Bounds on the spin states of ions of spin 1 and 3/2 joined by a ligand at 100°

The cluster has seven orbitals and nine electrons, with model parameters in eV:
- ion A: orbitals d₁ and d₂ at ε = −1.8; U = 4, J = 0.6
- ligand L: orbitals x and y at ε = −6; U = 3, J = 0.6
- ion B: orbitals d₁, d₂ and d₃ at ε = −4.6; U = 4, J = 0.6
Each atom has Σ εᵢnᵢ + U Σ nᵢ↑nᵢ↓, plus Kanamori's (U − 5J/2)nᵢnⱼ − 2J Sᵢ·Sⱼ + J(c†ᵢ↑c†ᵢ↓cⱼ↓cⱼ↑ + h.c.) for each pair of its orbitals. The hopping −t Σσ (c†ᵢσ cⱼσ + h.c.) has t = 0.92 for A(d₁)–L(x); t = −0.92 for B(d₁)–L(x); t = 0.77 for A(d₁)–L(y) and B(d₁)–L(y).

E(S) is this finite model's lowest energy with total spin S, measured from −20.6 eV, the rounded minimum without hopping. Which spin is lowest, and how much of the Hilbert space does a proof need?

Bounds are rounded outwards (lower ones down, upper ones up, after a tiny safety margin that can shift even round values). Differences and percentages come from the printed numbers.

Write n(s) for an atom with n electrons and spin s. The atomic multiplets used below are
- A: 1(1/2) at −1.8; 2(1) at −1.4; 2(0) at −0.2; 3(1/2) at 3.6
- L: 2(1) at −10.8; 2(0) at −9.6 and −8.4; 3(1/2) at −12; 4(0) at −12
- B: 2(1) at −7; 3(3/2) at −7.2; 3(1/2) at −5.4; 4(1) at −2.2; 4(0) at −1

Sort the states of spin S into classes by the multiplet on each atom. If a state's parts have lengths xₖ, then ⟨H⟩ ≥ Σ fₖxₖ² − 2Σ τₖₗxₖxₗ, where fₖ is class k's atomic energy and τₖₗ, for l < k, is the norm of the hopping between two classes. So this comparison matrix's lowest eigenvalue bounds E(S) from below. H also conserves the parity of the electron count in each of {A(d₁), L(x), L(y), B(d₁)}, A(d₂), B(d₂) and B(d₃), so each parity sector can have its own matrix, and E(S) is at least the least of their bounds. Numerically a lowest state lies in (even, odd, odd, odd) for S = 1/2, 3/2 and 5/2. There the matrix has 19 classes for S = 1/2, 14 classes for S = 3/2 and four classes for S = 5/2, of which the table lists the main ones.

class | A L B | f | τ to earlier rows, S = 1/2 | τ to earlier rows, S = 3/2 | τ to earlier rows, S = 5/2 | x² at the bound, S = 1/2 | true weight
1 | 2(1) 4(0) 3(3/2) | 0 | – | – | – | 0.811 | 0.905
2 | 2(0) 4(0) 3(3/2) | 1.2 | no such state | – | no such state | – | –
3 | 2(1) 4(0) 3(1/2) | 1.8 | – | – | no such state | 0.034 | <10⁻⁵
4 | 2(0) 4(0) 3(1/2) | 3 | – | no such state | no such state | 0.001 | <10⁻⁵
5 | 1(1/2) 4(0) 4(1) | 4.6 | – | – | no such state | 0.007 | 0.0001
6 | 2(1) 3(1/2) 4(1) | 5 | 1.20 to 1, 1.20 to 3, 1.47 to 5 | 1.20 to 1, 1.20 to 3, 1.47 to 5 | 1.20 to 1 | 0.077 | 0.047
7 | 3(1/2) 3(1/2) 3(3/2) | 5 | 1.20 to 1 | 1.20 to 1, 1.20 to 2 | 1.20 to 1 | 0.051 | 0.046
8 | 3(1/2) 4(0) 2(1) | 5.2 | 1.39 to 7 | 1.39 to 7 | no such state | 0.004 | 0.0001
9 | 2(0) 3(1/2) 4(1) | 6.2 | 1.20 to 4, 0.848 to 5 | 1.20 to 2, 0.848 to 5 | no such state | 0.001 | <10⁻⁵
10 | 2(1) 3(1/2) 4(0) | 6.2 | 1.20 to 3 | 1.20 to 3 | no such state | 0.001 | <10⁻⁵
11 | 3(1/2) 3(1/2) 3(1/2) | 6.8 | 1.20 to 3, 1.20 to 4, 0.980 to 8 | 1.20 to 3, 0.980 to 8 | no such state | 0.005 | <10⁻⁵
12 | 3(1/2) 2(1) 4(1) | 11.2 | 1.20 to 6, 0.693 to 7, 1.04 to 9, 1.20 to 11 | 1.20 to 6, 1.20 to 7, 1.04 to 9, 0.980 to 11 | 1.20 to 6, 1.20 to 7 | 0.003 | 0.0006
13 | 3(1/2) 2(0) 4(1) | 12.4 | 1.04 to 6, 0.980 to 7, 0.600 to 9, 0.693 to 11 | 1.04 to 6, 0.980 to 7, 0.600 to 9, 0.693 to 11 | no such state | 0.002 | 0.001
14 | 3(1/2) 2(0) 4(1) | 13.6 | 1.04 to 6, 0.980 to 7, 0.600 to 9, 0.693 to 11 | 1.04 to 6, 0.980 to 7, 0.600 to 9, 0.693 to 11 | no such state | 0.002 | 0.00004
the rest | … | … | … | … | … | 0.0007 | <0.0001

With their entries unrounded, the whole matrices' lowest eigenvalues are at least −0.67209, −0.74246 and −0.54332. Next, keep all states below a cut in f. Alone they give an upper bound. Keeping their coupling to the rest, whose own block is replaced by floors from its comparison matrix, gives a lower bound. For S = 1/2 the cuts keep 1, 6, 71, 213 and 381 of 490 states. The last row is a verified diagonalization, and the others took 1.7 s in all.

method | E(1/2) | E(3/2) | E(5/2)
classes by charge alone | ≥ −1.15888 | ≥ −1.15727 | ≥ −0.55305
classes by multiplet | ≥ −0.78944 | ≥ −0.89449 | ≥ −0.55305
classes by multiplet and parity | ≥ −0.67209 | ≥ −0.74246 | ≥ −0.54332
cut at 1 eV | [−0.673, 0.001] | [−0.743, 0.001] | [−0.544, 0.001]
cut at 3 eV | [−0.673, 0.001] | [−0.743, 0.001] | [−0.544, 0.001]
cut at 6 eV | [−0.58337, −0.52237] | [−0.56653, −0.52199] | [−0.54265, −0.52135]
cut at 10 eV | [−0.54328, −0.52240] | [−0.54305, −0.52201] | [−0.54265, −0.52135]
cut at 16 eV | [−0.54328, −0.54327] | [−0.54305, −0.54304] | [−0.54265, −0.54264]
all states | [−0.543279, −0.543278] | [−0.543041, −0.543040] | [−0.542643, −0.542642]

For S = 1/2 the multiplet bound in the sector shown misses the last row's upper end by 0.128812 eV, or 24% of |E(1/2)|, which measures the gain from hopping. Making the true state's couplings between classes all negative changes nothing, so the slack comes from its parts not attaining the norms and floors. The ground state is a doublet, and the quartet is 0.237 to 0.239 meV higher. Given its upper bound, the rows down to the cut at 10 eV already exclude the other spins shown. Comparing the bounds by multiplet and parity with each other would wrongly favour S = 3/2. Successive intervals from S = 1/2 are in the ratio 1 : 1.67, where a Heisenberg coupling gives 1 : 5/3 and pure double exchange gives equal ones.

With every hopping scaled, the bound by multiplet and parity and a numerical eigenvector give these brackets.

factor | E(1/2) | E(3/2) | E(5/2) | width/|E(1/2)|
0.25 | [−0.03631, −0.03583] | [−0.03663, −0.03583] | [−0.03585, −0.03583] | 1.3%
0.5 | [−0.1494, −0.1416] | [−0.155, −0.141] | [−0.14172, −0.14165] | 5.5%
1.5 | [−1.800, −1.151] | [−1.933, −1.150] | [−1.1511, −1.1485] | 56%
2 | [−3.524, −1.913] | [−3.553, −1.909] | [−1.9093, −1.9035] | 84%